The Lipkin–Meshkov–Glick model with 30 fermions: bounds from sums of squares

30 fermions occupy two 30-fold levels a distance 120 apart, in the multiplet of largest quasi-spin. They have the pair-scattering term −(S₊² + S₋²)/2 and an exchange term −0.5 (S_x² + S_y²). On the 31 states of S = 15, with [S_x, S_y] = iS_z,
H = −1.5 S_x² + 0.5 S_y² + 120 S_z.
Bound the lowest eigenvalue E.

Bounds are rounded outwards (lower ones down, upper ones up). Gaps and percentages come from the printed numbers, unless stated otherwise.

A coherent state along the unit vector n has ⟨S_x²⟩ = 217.5 n_x² + 7.5, so ⟨H⟩ = −326.25 n_x² + 108.75 n_y² + 1800 n_z − 7.5. At n = (0, 0, −1), E ≤ −1807.50. At the unrounded minimum the curvatures of ⟨H⟩/S are 76.50 and 134.5, so harmonic fluctuations would lower its −1807.500 by (√134.5 − √76.50)²/4, to −1809.532 (uncertified). With m the projection on the unrounded best n, the states m = 14 and 13 lie 106 and 212 above m = 15, and |⟨15|H|13⟩| ≈ 20.9. Mixing m ≥ 13 gives E ≤ −1809.532, m ≥ 11 gives E ≤ −1809.583 and m ≥ 7 gives E ≤ −1809.584.

Berezin–Lieb. H is an integral over coherent-state projectors, which resolve the identity, of a function found by S_x → 16 n_x and S_x² → 16·16.5 n_x² − 8. So E is at least that function's minimum on the sphere. The function is −396 n_x² + 132 n_y² + 1920 n_z + 8. Adding 960.96 (n² − 1) and completing squares, E ≥ 8 − 960.96 − 960²/960.96 ≥ −1912.01.

Real squares. Adding 3.87 times the Casimir S_x² + S_y² + S_z² = 240 gives H + 928.8 = 2.37 S_x² + 4.37 S_y² + 3.87 S_z² + 120 S_z. Completing each square, E ≥ −928.8 − 60²/3.87 ≥ −1859.04. Equality would need the sharp values S_x = 0, S_y = 0 and S_z ≈ −15.5, against ΔS_x ΔS_y ≥ |⟨S_z⟩|/2 ≈ 7.75.

Complex squares are positive too, and bring in the commutators:
A = 2.41 S_x − 3.26 iS_y, A†A = 5.8081 S_x² + 10.6276 S_y² + 7.8566 S_z,
B = 3.91 S_z + 58.37, B†B = 15.2881 S_z² + 456.4534 S_z + 3407.0569.
With 3.91 times the Casimir,
H + 938.4 = 2.41 S_x² + 4.41 S_y² + 3.91 S_z² + 120 S_z = A†A/2.41 + B†B/3.91 + r S_y² − 58.37²/3.91,
where r = 4.41 − 3.26²/2.41 ≈ 0.00021 > 0. So E ≥ −938.4 − 58.37²/3.91 ≥ −1809.78.

Diagonalization gives E ≤ −1809.58417, which is about 2.08 below the best coherent state's −1807.500. Gaps are shares of that 2.08. The ground state's unrounded moments give ⟨A†A/2.41⟩ ≈ 0.013, ⟨B†B/3.91⟩ ≈ 0.17 and ⟨r S_y²⟩ ≈ 0.0012. The harmonic estimate is too high by 2.5%. The best sums of squares of polynomials of degree d in the spin give these bounds, beside the (uncertified) moments of their dual solutions. Each row has its own certificate, which isn't printed, so d = 1 can beat the rounded squares above.
d | operators | E ≥ | gap | ⟨S_x²⟩ | ⟨S_y²⟩ | ⟨S_z²⟩ | ⟨S_z⟩ | time
1 | 4 | −1809.75941 | 8.4% | 10.14 | 5.53 | 224.33 | −14.98 | 30 ms
2 | 9 | −1809.58418 | 0.00048% | 9.90 | 5.67 | 224.43 | −14.98 | 70 ms
exact | – | −1809.58418 | – | 9.90 | 5.67 | 224.43 | −14.98 | –

For other spins, with the linear terms multiplied by S/15, the energy, that scale and each method's gap are below. The row S = 15 uses the figures above, and the others unrounded ones.
S | E ≤ | scale | Berezin–Lieb | real squares | d = 1 | d = 2
7/2 | −100.16 | 0.413 | 5711% | 2654% | 41% | ≤0.01%
15/2 | −454.74 | 0.992 | 5141% | 2451% | 17% | ≤0.01%
15 | −1809.58 | 2.08 | 4924% | 2378% | 8.4% | 0.00048%
30 | −7219.27 | 4.27 | 4805% | 2335% | 4.1% | ≤0.01%
60 | −28838.64 | 8.65 | 4751% | 2317% | 2.0% | ≤0.01%